Weighted clusters for the spin-1/2 Heisenberg model in a field on the square-octagon lattice, J = (0.5, 1), h = 1

Spins 1/2 sit on the infinite square-octagon lattice (4.8²). Its 2D cell has four sites (A1 to A4), and A4(0,−1) is A4 shifted by (0,−1) cells. Each cell's six bonds form two symmetry classes:
class 1, J₁ = 0.5: A1–A2, A1–A3, A2–A4, A3–A4 (making squares)
class 2, J₂ = 1: A1–A4(0,−1), A2–A3(1,0) (making dimers)
H = Σ J Sᵢ·Sⱼ − h Σ Sᶻᵢ counts each bond once, with h = 1 and ħ = 1. Bound the ground-state energy per site, e.

Bounds are rounded outwards (lower ones down, upper ones up), and a tiny safety margin can shift even round values. Unless stated otherwise, gaps and percentages come from the printed numbers.

Let c₁, c₂ be the means of ⟨S·S⟩ over each class and m that of ⟨Sᶻ⟩ over the sites. Then e = 0.5 c₁ + 0.5 c₂ − m. Let each bond take the field 0.5 |J| from each end. One bond splits by its total Sᶻ, with levels −0.375, 0.125, −0.125, 0.375 in class 1; −0.75, 0.25, −0.25, 0.75 in class 2. Term by term, e ≥ −0.375 − (1/2) × 0.75 = −0.7500.

Any state bounds e from above. These repeat a unit along the given cell vectors, perhaps with commuting or disjoint gates on top, so that interval arithmetic can evaluate them on the infinite lattice.
optimized unit | repeated by | e ≤
eight unentangled spins | (1,1) (1,−1) | −0.375 + 10⁻⁶
eight spins with 12 commuting gates exp(−iθSᶻSᶻ), one a bond, in local axes | (1,1) (1,−1) | −0.4434
one 16-site cluster | (2,−2) (1,1) | −0.4469
one 16-site cluster joined by three 4-site gates | (2,0) (0,2) | −0.4557

For Anderson's cluster bound, spread one cell's total couplings, 2 for c₁, 2 for c₂ and −4 for m, over the matching terms in a cluster, to make an operator W. Averaged over its symmetry copies, ⟨W⟩ = 4e in the ground state, so e ≥ λ/4 for its lowest eigenvalue λ. The weights can be tuned, and other terms added with weights that cancel over equivalent places, since neither changes that average. These are six of 44 clusters tried with tuned weights, each the best trade-off of bound and simplicity in its size range, except IV, picked as a weaker contrast:
I, a class-2 bond with three of its four neighbours: A1, A4(0,−1), A2(0,−1), A2, A3(0,−1)
II, A1 with its three neighbours and three further sites: A1, A4(0,−1), A2, A3, A4, A2(−1,0), A3(1,0)
III, a class-1 square with its four neighbours: A1, A2, A4, A3, A1(0,1), A2(−1,0), A3(1,0), A4(0,−1)
IV, an octagon: A1, A2, A3(1,0), A1(1,0), A4(1,−1), A3(1,−1), A2(0,−1), A4(0,−1)
V, a class-1 square with its four neighbours and four further sites: A1, A2, A4, A3, A2(−1,0), A3(1,0), A1(0,1), A4(0,−1), A1(−1,0), A4(−1,0), A1(1,0), A4(1,0)
VI, a class-2 bond with its four neighbours and eight further sites: A1, A4(0,−1), A2, A3, A2(0,−1), A3(0,−1), A4, A1(0,−1), A1(0,1), A4(0,−2), A2(−1,0), A3(1,0), A2(−1,−1), A3(1,−1)

The table has certified lower bounds on e, with the number of free weights in brackets. The gap is from a row's best bound to the best trial state's energy, relative to that energy's magnitude, 0.4557.
cluster | sites | bonds by class | equal weights | tuned weights | added pair terms | added three-site terms | gap | seconds
I | 5 | 3+1 | −0.6980 | −0.5072 (6) | −0.4990 (14) | −0.4974 (32) | 9.2% | 0.2
II | 7 | 4+3 | −0.5426 | −0.4864 (6) | −0.4816 (18) | −0.4804 (60) | 5.4% | 0.6
III | 8 | 4+4 | −0.5433 | −0.4804 (1) | none free | none free | 5.4% | 1
IV | 8 | 4+4 | −0.5161 | none free | none free | none free | 13% | 0.4
V | 12 | 8+4 | −0.5961 | −0.4748 (6) | −0.4718 (22) | −0.4704 (80) | 3.2% | 27
VI | 14 | 8+7 | −0.5243 | −0.4720 (7) | −0.4682 (31) | not run | 2.7% | 12
On VI, tuned weights close 76% of the gap from −0.5243 and added pair terms 5.5%. The 7 sites of II beat the 8 of IV by 0.0357.

Number the sites of V from 1 to 12. Each row's terms share its weight evenly.
for | terms | equal weight | mean in a ground state of that W | tuned weight
c₁ | 1–2, 1–4, 2–3, 3–4 | 1 | −0.163 | 1.71
c₁ | 5–9, 5–10, 6–11, 6–12 | 1 | −0.313 | 0.29
c₂ | 1–8, 3–7 | 1 | −0.688 | 0.82
c₂ | 2–6, 4–5 | 1 | −0.554 | 1.18
m | 1, 3 | −2/3 | −0.143 | −1.21
m | 2, 4 | −2/3 | 0.292 | −1.44
m | 5, 6 | −2/3 | −0.233 | −0.81
m | 7, 8 | −2/3 | 0.170 | −0.47
m | 9, 10, 11, 12 | −4/3 | 0.457 | −0.07
Equal weights let m be −0.233 on site 5 but 0.457 on the equivalent site 9. Tuning gives these two terms the weights −0.41 and −0.018, and both means become 0.145 in a mixture of the tuned W's lowest states. For total Sᶻ = 0, 1, 2, 3, 4, W's lowest levels are −1.8881, −1.8984, −1.8992, −1.8820, −1.8248, and no other sector goes below the least of them. With these rounded weights, interval Cholesky factorization proves W ≥ −1.8992, so e ≥ −0.4748.

That optimum still tells apart operators that the lattice makes equivalent. Added terms equalize the sets (a), (b) and (c) in turn, each the best of up to four tried, using four of the 16 further free weights.
set | added terms | mean just before its turn | weight
(a) | SˣSˣ + SʸSʸ on 1–3 | 0.145 | −0.07
(a) | SˣSˣ + SʸSʸ on 2–4 | 0.135 | −0.061
(a) | SˣSˣ + SʸSʸ on 9–10, 11–12 | 0.254 | 0.131
(b) | SˣSˣ + SʸSʸ on 5–6 | 0.134 | −0.13
(b) | SˣSˣ + SʸSʸ on 7–8 | 0.184 | 0.13
(c) | Sᶻ₅Sᶻ₆ | 0.015 | −0.084
(c) | Sᶻ₇Sᶻ₈ | 0.037 | 0.084
The nine earlier weights are now 1.545, 0.455, 0.718, 1.282, −1.075, −1.419, −0.973, −0.418, −0.115. With this rounding, W ≥ −1.8877, so e ≥ −0.4720, a gain of 0.0028. With unrounded weights, the three steps bring 68%, 21% and 11% of the gain. The table's −0.4718 comes from a separate certificate, with all 22 free weights tuned to seven decimals.

The best lower bound is the table's entry for VI with added pair terms, whose certificate isn't printed. So −0.4682 ≤ e ≤ −0.4557, which is 0.0807 to 0.0932 below the unentangled state's −0.375. Diagonalizing 16 sites with periods (2,0) (0,2) gives an uncertified −0.4644.
uncertified mean | optimum of cluster VI | best trial state | difference × coefficient in e
c₁ | −0.2426 | −0.2230 | 0.0098
c₂ | −0.4034 | −0.3850 | 0.0092
m | 0.1451 | 0.1518 | −0.0067
The last column adds up to 0.0123, which differs from cluster VI's gap of 0.0125 owing to rounding.

Retuning cluster V, without added terms, at other values of h gives these bounds, beside its uncertified means:
h | e ≥ | c₁ | c₂ | m
0.25 | −0.4194 | −0.21 | −0.61 | 0.02
0.5 | −0.4278 | −0.24 | −0.56 | 0.05
0.75 | −0.4455 | −0.26 | −0.49 | 0.09
1.25 | −0.5172 | −0.22 | −0.32 | 0.20
1.5 | −0.5754 | −0.16 | −0.21 | 0.26
2 | −0.7501 | 0.15 | 0.15 | 0.45
Used as a trial state at another h, the original ground state has energy e + (−m)(h − 1), which can't be below that row's bound. Since e ≤ −0.4557, h = 1.5 gives m ≤ (−0.5754 + 0.4557)/(−0.5) ≤ 0.240 and h = 0.5 gives m ≥ (−0.4278 + 0.4557)/0.5 ≥ 0.055.